Exactly solvable pieces for the spin-2 Heisenberg model on a four-coordinated cubic net, J = (1, 1)

Spins 2 sit on an infinite four-coordinated cubic net. Its 3D cell has twelve sites (A1 to A12), and A11(1,0,0) is A11 shifted by (1,0,0) cells. Each cell's 24 bonds form two symmetry classes:
class 1, J₁ = 1: A1–A3, A1–A4, A2–A6, A2–A7, A3–A4, A5–A8, A5–A9, A6–A7, A8–A9, A10–A11(1,0,0), A10–A12(1,0,0), A11–A12 (making triangles)
class 2, J₂ = 1: A1–A2, A1–A5, A2–A11, A3–A7(1,0,1), A3–A10, A4–A9(0,−1,1), A4–A12(0,−1,0), A5–A11, A6–A9(0,−1,0), A6–A12(0,−1,−1), A7–A8(−1,0,0), A8–A10(0,0,−1) (making squares)
H = Σ J Sᵢ·Sⱼ counts each bond once, with ħ = 1. Bound the ground-state energy per site, e.

Decimal bounds are rounded outwards (lower ones down, upper ones up). Gaps and percentages come from the printed numbers.

Let cₖ be the mean of ⟨S·S⟩ over class k. The classes have 1 and 1 bonds per site, so e = c₁ + c₂. An operator inequality on a small piece, averaged over its symmetry copies, constrains c₁ and c₂ in any state. Minimizing e under such constraints gives a lower bound. A piece's sites are numbered as listed, and a sum of spins shares its letter with its quantum number.

Single bonds allow −6 ≤ c₁, c₂ ≤ 4, so e ≥ −12, with the optimum c = (−6, −6).

Stars.
(a) On the four-arm star {A1, A2, A3, A4, A5}, K = S₂+S₃+S₄+S₅ and T = S₁+K give S₁·K = (1/2)T(T+1) − (1/2)K(K+1) − 3, with minimum −18 at (K, T) = (8, 6) (next −16 at (7, 5), then −14 at (6, 4)). Its bonds 1–3, 1–4 (class 1) and 1–2, 1–5 (class 2) give 2c₁ + 2c₂ ≥ −18, which the last optimum's −24 violates.
By (a), e = (1/2)(2c₁ + 2c₂) ≥ −9, now at c = (−4, −5).

Simplices.
(b) On the triangle {A1, A3, A4}, T = S₁+S₂+S₃ gives S₁·S₂ + S₁·S₃ + S₂·S₃ = (1/2)T(T+1) − 9, with minimum −9 at T = 0 (next −8 at 1, then −6 at 2). Its three bonds of class 1 give 3c₁ ≥ −9, which the last optimum's −12 violates.
The new optimum also rests on a piece of an earlier kind.
(c) On the two-arm star {A1, A2, A5}, K = S₂+S₃ and T = S₁+K give S₁·K = (1/2)T(T+1) − (1/2)K(K+1) − 3, with minimum −10 at (K, T) = (4, 2) (next −8 at (3, 1), then −7 at (4, 3)). Its two bonds of class 2 give 2c₂ ≥ −10, which the last optimum's −10 just meets.
By (c) and (b), e = (1/2)(2c₂) + (1/3)(3c₁) ≥ −5 − 3 = −8, now at c = (−3, −5).

Complete multipartite pieces.
(d) On the square {A1, A11, A2, A5} (opposite corners first), K = S₁+S₂, L = S₃+S₄ and T = K+L give K·L = (1/2)T(T+1) − (1/2)L(L+1) − (1/2)K(K+1), with minimum −20 at (K, L, T) = (4, 4, 0) (next −19 at (4, 4, 1)). Its four bonds of class 2 give 4c₂ ≥ −20, which the last optimum's −20 just meets.
They gain nothing, as c = (−3, −5) still satisfies the one inequality kept for these pieces.

Pieces with weighted inner bonds.
(e) On the 5-site piece {A1, A2, A5, A3, A4}, K = S₄+S₅, L = S₂+S₃+K and T = S₁+L give 3S₁·L + 2S₄·S₅ = (3/2)T(T+1) − (3/2)L(L+1) + K(K+1) − 21, with minimum −48 at (K, L, T) = (2, 6, 4) and (3, 7, 5) (next −46 at (1, 5, 3) and (4, 8, 6)). Its bonds 1–4, 1–5, 4–5 (class 1) and 1–2, 1–3 (class 2), counted with their weights, give 8c₁ + 6c₂ ≥ −48, which the last optimum's −54 violates.
By (c) and (e), e = (1/8)(2c₂) + (1/8)(8c₁ + 6c₂) ≥ −5/4 − 6 = −29/4, now at c = (−9/4, −5).

Trial states give upper bounds.
Point the spins in a plane, with A1 at 0°, A2 at 180°, A3 at 120°, A4 at 240°, A5 at 180°, A6 at 60°, A7 at 300°, A8 at 300°, A9 at 60°, A10 at 300°, A11 at 0°, A12 at 240°, and turn them by 180°, 180° and 180° per cell along the three axes. Then c₁ = 4cos 120° and c₂ = 4cos 180°, so e ≤ −6.
Put A2, A4, A5, A8, A10 and A12 down and A1, A3, A6, A7, A9 and A11 up, reversing with each step along the second or third axis. Then 8 of 12 and 12 of 12 bonds are antiparallel, so c = (−4/3, −4) and e ≤ −16/3 < −5.3333.
On each antiparallel bond, with i up and j down, now apply exp(−2iθ SˣᵢSʸⱼ), and write s = sin θ, u = cos θ. These gates commute, and a partner of spin S shortens a site's mean spin by u^(2S). Summing 2S over a site's partners gives m = 12 (A1, A3, A5, A6, A7, A8, A10, A12) and 16 (A2, A4, A9, A11). With g = uᵐ⁻¹, a gated bond's ⟨S·S⟩ is multiplied by gᵢgⱼ + s(gᵢ + gⱼ), and any other's by u^(2S) for each partner that its ends don't share:
  c₁ = (4/3)u¹⁶ − (8/3)u²⁶ − (8/3)su¹¹ − (8/3)su¹⁵
  c₂ = −2u²² − (4/3)u²⁶ − (2/3)u³⁰ − (16/3)su¹¹ − (8/3)su¹⁵
At s = 0.09, c ≈ (−1.60507, −4.30330) and e ≤ −5.9083.
Or isolate the squares {A1, A11, A2, A5}, {A3, A8(0,0,1), A10, A7(1,0,1)} and {A4, A6(0,0,1), A12(0,−1,0), A9(0,−1,1)}, repeated in every cell. Rotation-averaged ground states make all other bonds vanish. On {A1, A11, A2, A5}, the levels are those of (d). So e ≤ (−3 × 20)/12 = −5.

Each row keeps the pieces above it, except in the last column. Gaps run from the exact fractions above to the −6 of the coplanar state, relative to its magnitude.
pieces added | inequalities kept for these pieces (the strongest for each left side) | e ≥ | gap | e ≥ from these and single bonds
single bonds | 4 | −12.0000 | 100% | −12.0000
stars | 5 | −9.0000 | 50% | −9.0000
simplices | 1 | −8.0000 | 33% | −9.0000
complete multipartite pieces | 1 | −8.0000 | 33% | −11.0000
pieces with weighted inner bonds | 17 | −7.2500 | 21% | −7.5000
The last column also rests on:
  for simplices, e = c₂ + (1/3)(3c₁) ≥ −6 − 3 = −9
  for complete multipartite pieces, e = c₁ + (1/4)(4c₂) ≥ −6 − 5 = −11
  for pieces with weighted inner bonds, e = (1/4)c₂ + (1/8)(8c₁ + 6c₂) ≥ −3/2 − 6 = −15/2
Of the inequalities kept in all rows together, 19 aren't printed above, as no bound in the table needs them.

So −7.2500 ≤ e ≤ −6.0000. The coplanar state, with c = (−2, −4), leaves slack 2 in (c) and 8 in (e). Multiplied by 1/8 and 1/8, that is 20% and 80% of the gap of 5/4. With e ≤ −6, the inequalities above force −3.000 ≤ c₁ ≤ −1.000; −5.000 ≤ c₂ ≤ −3.000.

Varying J₂ alone needs no new inequality. The bound is then a broken line:
J₂ | optimal c | e ≥
0 to 3/4 | (−3, −4) | −3 − 4J₂
3/4 to 2 | (−9/4, −5) | −9/4 − 5J₂